Order of two Bloch levels at M in a hexagonal lattice with plane group p6

A particle in the infinite continuum has H = −∇² + V, with

V = −0.6 C₁ + 0.3 C₂ + 0.4 C₃
C₁ = cos x + cos y + cos(x − y)
C₂ = cos(3x − y) + cos(2x − 3y) + cos(x + 2y)
C₃ = cos(3x − 2y) + cos(2x + y) + cos(x − 3y)

The coordinates are the phases bᵢ·r of the cell's reciprocal basis, so ∇² = ∂x² + ∂x∂y + ∂y², with energies in units of ħ²b₁²/2m. Reciprocal vectors G = (h, j) have integer entries, and |G|² = h² + hj + j².

At Bloch vector k = (1/2, 0), sector A is odd under (x, y) → (−x, −y). Sector B is even under (−x, −y). Bound their lowest levels, E_A and E_B, and Δ = E_B − E_A.

Bounds are rounded outwards (lower ones down, upper ones up), and each term in a sum's upper bound is rounded up. Percentages, and bounds on Δ for this V, come from the printed numbers.

Term by term V ≥ −(0.6×3 + 0.3×3 + 0.4×3) = −3.9, and subdividing the cell proves V ≥ v = −1.94.

Sector A has symmetrized waves of kinetic energy 0.25, 0.75, 1.75, …, of which 15 are needed.

function | kinetic energy t | mean square
f₁ = sin(x/2) | 0.25 | 1/2
f₂ = sin(3x/2 − y) | 1.75 | 1/2
f₃ = sin(x/2 + y) | 1.75 | 1/2
f₄ = sin(3x/2) | 2.25 | 1/2
f₅ = sin(5x/2 − y) | 4.75 | 1/2
f₆ = sin(3x/2 + y) | 4.75 | 1/2
f₇ = sin(5x/2 − 2y) | 5.25 | 1/2
f₈ = sin(x/2 + 2y) | 5.25 | 1/2
f₉ = sin(3x/2 − 3y) | 6.75 | 1/2
f₁₀ = sin(5x/2 − 3y) | 7.75 | 1/2
f₁₁ = sin(x/2 − 3y) | 7.75 | 1/2
f₁₂ = sin(7x/2 − 2y) | 9.25 | 1/2
f₁₃ = sin(3x/2 + 2y) | 9.25 | 1/2
f₁₄ = sin(7x/2 − y) | 9.75 | 1/2
f₁₅ = sin(5x/2 + y) | 9.75 | 1/2

C₁f₁ = −(1/2) f₁ + (1/2) f₂ + (1/2) f₃ + (1/2) f₄
C₂f₁ = −(1/2) f₅ − (1/2) f₈ − (1/2) f₉ + (1/2) f₁₀ + (1/2) f₁₃ + (1/2) f₁₄
C₃f₁ = −(1/2) f₆ − (1/2) f₇ + (1/2) f₉ − (1/2) f₁₁ + (1/2) f₁₂ + (1/2) f₁₅
Vf₁ = 0.3 f₁ − 0.3 f₂ − 0.3 f₃ − 0.3 f₄ − 0.15 f₅ − 0.2 f₆ − 0.2 f₇ − 0.15 f₈ + 0.05 f₉ + 0.15 f₁₀ − 0.2 f₁₁ + 0.2 f₁₂ + 0.15 f₁₃ + 0.15 f₁₄ + 0.2 f₁₅

So f₁ has energy θ = 0.25 + 0.3 = 0.55, and squared couplings (after normalization) w₂ = 0.3² = 0.09, w₃ = 0.3² = 0.09, w₄ = 0.3² = 0.09, w₅ = 0.15² = 0.0225, w₆ = 0.2² = 0.04, w₇ = 0.2² = 0.04, w₈ = 0.15² = 0.0225, w₉ = 0.05² = 0.0025, w₁₀ = 0.15² = 0.0225, w₁₁ = 0.2² = 0.04, w₁₂ = 0.2² = 0.04, w₁₃ = 0.15² = 0.0225, w₁₄ = 0.15² = 0.0225 and w₁₅ = 0.2² = 0.04. W = V − v is nonnegative with mean 2.24 in f₁, so Cauchy–Schwarz gives W ≥ |Wf₁⟩⟨Wf₁|/⟨f₁, Wf₁⟩ (Aronszajn). This rank-one term lifts the lowest level of −∇² + v from −1.69 to at least E, for any E between that and the next level, −1.19, at which Σ w/(t + v − E) ≤ 2.24²/(E + 1.69) − 2.24. At E = −1.2 the left side is 0.18/1.01 + 0.09/1.51 + 0.0625/4.01 + 0.0625/4.51 + 0.0025/6.01 + 0.0625/7.01 + 0.0625/8.51 + 0.0625/9.01 ≤ 0.179 + 0.060 + 0.016 + 0.014 + 0.001 + 0.009 + 0.008 + 0.007 = 0.294 and the right is at least 8, so E_A ≥ −1.2. V averages −0.2 in f₂, so f₁ + u f₂ has energy (0.55 − 0.6 u + 1.55 u²)/(1 + u²), and u = 0.28 gives E_A ≤ 0.47.

Sector B starts at t = 0.25, 0.75, 1.75, …, of which 16 are needed.

function | t | mean square
g₁ = cos(x/2) | 0.25 | 1/2
g₂ = cos(x/2 − y) | 0.75 | 1/2
g₃ = cos(3x/2 − y) | 1.75 | 1/2
g₄ = cos(x/2 + y) | 1.75 | 1/2
g₅ = cos(3x/2) | 2.25 | 1/2
g₆ = cos(5x/2 − y) | 4.75 | 1/2
g₇ = cos(3x/2 + y) | 4.75 | 1/2
g₈ = cos(5x/2 − 2y) | 5.25 | 1/2
g₉ = cos(x/2 + 2y) | 5.25 | 1/2
g₁₀ = cos(3x/2 − 3y) | 6.75 | 1/2
g₁₁ = cos(5x/2 − 3y) | 7.75 | 1/2
g₁₂ = cos(x/2 − 3y) | 7.75 | 1/2
g₁₃ = cos(7x/2 − 2y) | 9.25 | 1/2
g₁₄ = cos(3x/2 + 2y) | 9.25 | 1/2
g₁₅ = cos(7x/2 − y) | 9.75 | 1/2
g₁₆ = cos(5x/2 + y) | 9.75 | 1/2

C₁g₁ = (1/2) g₁ + g₂ + (1/2) g₃ + (1/2) g₄ + (1/2) g₅
C₂g₁ = (1/2) g₆ + (1/2) g₉ + (1/2) g₁₀ + (1/2) g₁₁ + (1/2) g₁₄ + (1/2) g₁₅
C₃g₁ = (1/2) g₇ + (1/2) g₈ + (1/2) g₁₀ + (1/2) g₁₂ + (1/2) g₁₃ + (1/2) g₁₆
Vg₁ = −0.3 g₁ − 0.6 g₂ − 0.3 g₃ − 0.3 g₄ − 0.3 g₅ + 0.15 g₆ + 0.2 g₇ + 0.2 g₈ + 0.15 g₉ + 0.35 g₁₀ + 0.15 g₁₁ + 0.2 g₁₂ + 0.2 g₁₃ + 0.15 g₁₄ + 0.15 g₁₅ + 0.2 g₁₆

Here θ = 0.25 − 0.3 = −0.05, and w₂ = 0.6² = 0.36, w₃ = 0.3² = 0.09, w₄ = 0.3² = 0.09, w₅ = 0.3² = 0.09, w₆ = 0.15² = 0.0225, w₇ = 0.2² = 0.04, w₈ = 0.2² = 0.04, w₉ = 0.15² = 0.0225, w₁₀ = 0.35² = 0.1225, w₁₁ = 0.15² = 0.0225, w₁₂ = 0.2² = 0.04, w₁₃ = 0.2² = 0.04, w₁₄ = 0.15² = 0.0225, w₁₅ = 0.15² = 0.0225 and w₁₆ = 0.2² = 0.04. Now W has mean 1.64, and E = −1.28 lies between −1.69 and −1.19. The sum is 0.36/0.09 + 0.18/1.09 + 0.09/1.59 + 0.0625/4.09 + 0.0625/4.59 + 0.1225/6.09 + 0.0625/7.09 + 0.0625/8.59 + 0.0625/9.09 ≤ 4.000 + 0.166 + 0.057 + 0.016 + 0.014 + 0.021 + 0.009 + 0.008 + 0.007 = 4.298, against 1.64²/0.41 − 1.64 ≥ 4.92, so E_B ≥ −1.28. V averages 0 in g₂, so g₁ + u g₂ has energy (−0.05 − 1.2 u + 0.75 u²)/(1 + u²), and u = 0.54 gives E_B ≤ −0.37.

So far −1.75 ≤ Δ ≤ 0.83, which leaves the order open. Now let P project on a sector's n functions of least kinetic energy, listed above or not. Ritz's upper bound ignores the rest. Schur's lower bound keeps the couplings to them, but lowers V to −1.94 among them. Aronszajn's lowers W = V + 1.94 ≥ 0 to WP(PWP)⁻¹PW, and also bounds the second level, which Temple's inequality needs.

sector | n | Ritz (upper) | Schur | Aronszajn | Temple | (upper − best lower)/splitting | time
A | 1 | 0.55 | −1.20 | −1.20 | no bound | 231% | 3 ms
A | 4 | 0.40 | −0.30 | −0.09 | no bound | 65% | 3 ms
A | 9 | 0.201 | 0.127 | 0.134 | −5.751 | 8.8% | 4 ms
A | 21 | 0.1579 | 0.1514 | 0.1516 | −0.5520 | 0.83% | 5 ms
A | 48 | 0.152197 | 0.152182 | 0.152182 | 0.148418 | 0.0020% | 8 ms
B | 1 | −0.05 | −1.50 | −1.28 | no bound | 162% | 3 ms
B | 4 | −0.50 | −0.69 | −0.67 | −1.17 | 22% | 3 ms
B | 9 | −0.550 | −0.621 | −0.615 | −0.860 | 8.6% | 4 ms
B | 21 | −0.6035 | −0.6075 | −0.6073 | −0.6328 | 0.50% | 4 ms
B | 48 | −0.606903 | −0.606941 | −0.606940 | −0.607561 | 0.0049% | 8 ms
B | 106 | −0.60693824 | −0.60693826 | −0.60693826 | −0.60693842 | 2.6×10⁻⁶% | 20 ms

Hence −0.75913526 ≤ Δ ≤ −0.75912024, and B is lower. Among all the levels at this k (uncertified), E_A is band 2 and E_B is band 1.

First-order perturbation theory gives Δ = −0.6. Second order gives 0.55 − 0.18/1.5 − 0.09/2 − 0.0625/4.5 − 0.0625/5 − 0.0025/6.5 − 0.0625/7.5 − 0.0625/9 − 0.0625/9.5 ≈ 0.336 for A, which is provably too high, by about 24% of |Δ|. For B it gives −0.05 − 0.36/0.5 − 0.18/1.5 − 0.09/2 − 0.0625/4.5 − 0.0625/5 − 0.1225/6.5 − 0.0625/7.5 − 0.0625/9 − 0.0625/9.5 ≈ −1.002, which is provably too low, by about 52% of |Δ|.

By Hellmann–Feynman, ⟨C⟩ is a level's slope in that term's amplitude. The means in the converged states are uncertified, and the last column is proved.

term | mean in f₁ | in state A | in g₁ | in state B | Δ without the term
C₁ | −1/2 | 0.74 | 1/2 | 1.69 | [−0.0163, −0.0162]
C₂ | 0 | −0.29 | 0 | −0.16 | [−0.798, −0.797]
C₃ | 0 | −0.31 | 0 | −0.17 | [−0.821, −0.820]